Quantum bond vibrations in a C₁₆H₁₄ skeleton with one six-membered ring and one eight-membered ring

In a Su–Schrieffer–Heeger model without Coulomb terms, 16 π electrons in all, each of spin ½, move on 16 carbon atoms, bonded along 1–2–3–4–5–6–7–8–3, 5–14–15–16, 6–9–10–11–12–13–14. The one-electron matrix h has −t on each of the 17 bonds, and each t is the coordinate of its own untruncated oscillator, with the potential (t − 1)²/κ and the quantum ω. In units of an unstrained bond's hopping, κ = 0.6 and ω = 0.2. Enclose the ground energy E, counted from the free oscillators' zero-point energy.

Bounds are rounded outwards (lower ones down, upper ones up), and both terms of a bond's energy are rounded so as to lower it. The tables' gaps come from the printed numbers.

At t = 1, det(x + h) = (x − 1)²(x + 1)²(x¹² − 15x¹⁰ + 83x⁸ − 208x⁶ + 225x⁴ − 72x² + 1). The occupied Hückel levels are −2.374, −1.910, −1.699, −1.522, −1.000, −1.000, −0.707, −0.121, which before rounding give −20.665. A Lewis structure that doubles 1–2, 3–4, 5–14, 6–9, 7–8, 10–11, 12–13, 15–16, at t = 1.6, gives E ≤ −8·2.6 = −20.8.

At any geometry the electrons' energy is at least −tr|X|, with X = h − μ, and tr|X| ≤ tr(A + XA⁻¹X)/2 for every matrix A > 0. That is quadratic in the t's, so H lies above a set of softened harmonic oscillators. For μ = 0 and a diagonal A, each atom adds −A/2. A bond gains −ct², with c the mean of 1/A on its two atoms, and its ground energy is −c/(1 − κc) + (ω/2)(√(1 − κc) − 1).
A = 2.1, as in McClelland's bound, gives E ≥ −16·1.05 − 17(0.6667 + 0.0155) = −28.3974. Better, take A = 1.5 on the two atoms with one bond, 2 on the ten atoms with two bonds and 2.4 on the four atoms with three bonds:
two bonds of type 1–2: c = 7/12, 1 − κc = 13/20, energy −0.8975 − 0.0194
five bonds of type 2–2: c = 1/2, 1 − κc = 7/10, energy −0.7143 − 0.0164
eight bonds of type 2–3: c = 11/24, 1 − κc = 29/40, energy −0.6322 − 0.0149
two bonds of type 3–3: c = 5/12, 1 − κc = 3/4, energy −0.5556 − 0.0134
So E ≥ −(2·1.5 + 10·2 + 4·2.4)/2 − 2·0.9169 − 5·0.7307 − 8·0.6471 − 2·0.569 = −28.1021.

From above, relaxing the bonds to t = 1 + κp, with p the bond order, moves the levels to −3.17, −2.60, −2.31, −2.06, −1.50, −1.42, −1.07, −0.37, at an elastic cost of 4.188. From the unrounded levels, that determinant gives E ≤ −24.779, and mixing in states with one phonon and one electron–hole pair gives E ≤ −24.868 (40 ms). The unrounded levels' HOMO–LUMO gap goes from 0.241 to 0.746. The tables give upper minus lower bound relative to the upper bound's gain over Hückel, here 4.203. The choice A = |X|, with μ at the Fermi level, makes the inequality exact at one geometry. At the relaxed one its diagonal is 1.45, 1.88, 2.11, 1.76, 2.07, 2.07, 1.81, 1.79, 1.71, 1.79, 1.74, 1.77, 1.70, 2.01, 1.89, 1.41. The first two rows are worked above, and each later bound is a separate certificate with a full matrix A.
A | E ≥ | gap
a number | −28.3974 | 84%
by number of bonds | −28.1021 | 77%
|X| with every t ≈ 1.36 | no bound: the oscillators are unstable | undefined
|X| at the relaxed geometry | −25.288 | 10%
optimized (9 ms) | −25.263 | 9.4%

At the relaxed geometry the comparison potential touches the true one and is convex, so for classical nuclei that geometry is the global minimum (to 10⁻⁶ in energy). The optimized A leaves frequencies of 0.49 to 0.86 times ω. Against the determinant it loses 0.484, 4.9% of that in the potential's minimum and 95.1% in zero-point energy, while the phonon admixture gains 0.089. Uncertified:
bonds | Hückel p | relaxed t | mean t in the lower bound
1–2 | 0.90 | 1.56 | 1.55
2–3 | 0.42 | 1.21 | 1.22
3–4 | 0.56 | 1.35 | 1.35
3–8 | 0.62 | 1.38 | 1.36
4–5 | 0.68 | 1.41 | 1.39
5–6 | 0.55 | 1.34 | 1.31
5–14 | 0.32 | 1.17 | 1.21
6–7 | 0.63 | 1.39 | 1.37
6–9 | 0.39 | 1.20 | 1.24
7–8 | 0.65 | 1.39 | 1.40
9–10 | 0.80 | 1.52 | 1.46
10–11 | 0.47 | 1.23 | 1.28
11–12 | 0.76 | 1.50 | 1.44
12–13 | 0.50 | 1.25 | 1.30
13–14 | 0.72 | 1.48 | 1.42
14–15 | 0.47 | 1.23 | 1.25
15–16 | 0.86 | 1.55 | 1.53

one change | range of relaxed t | E ≥, relaxed A | E ≥, optimized A | E ≤ | gap
ω = 0.03 | as above | −24.856 | −24.856 | −24.794 | 1.5%
ω = 0.3 | as above | −25.542 | −25.487 | −24.906 | 14%
ω = 0.5 | as above | −26.050 | −25.910 | −24.975 | 22%
ω = 1 | as above | −27.320 | −26.867 | −25.111 | 39%
κ = 0.1 | 1.03 to 1.09 | −21.469 | −21.462 | −21.360 | 15%
κ = 0.2 | 1.06 to 1.18 | −22.252 | −22.237 | −22.057 | 13%
κ = 0.3 | 1.09 to 1.27 | −23.022 | −23.001 | −22.756 | 12%
κ = 1.2 | 1.31 to 2.14 | −29.769 | −29.744 | −29.159 | 6.9%
κ = 1.5 | 1.37 to 2.44 | unstable | −31.987 | −31.335 | 6.1%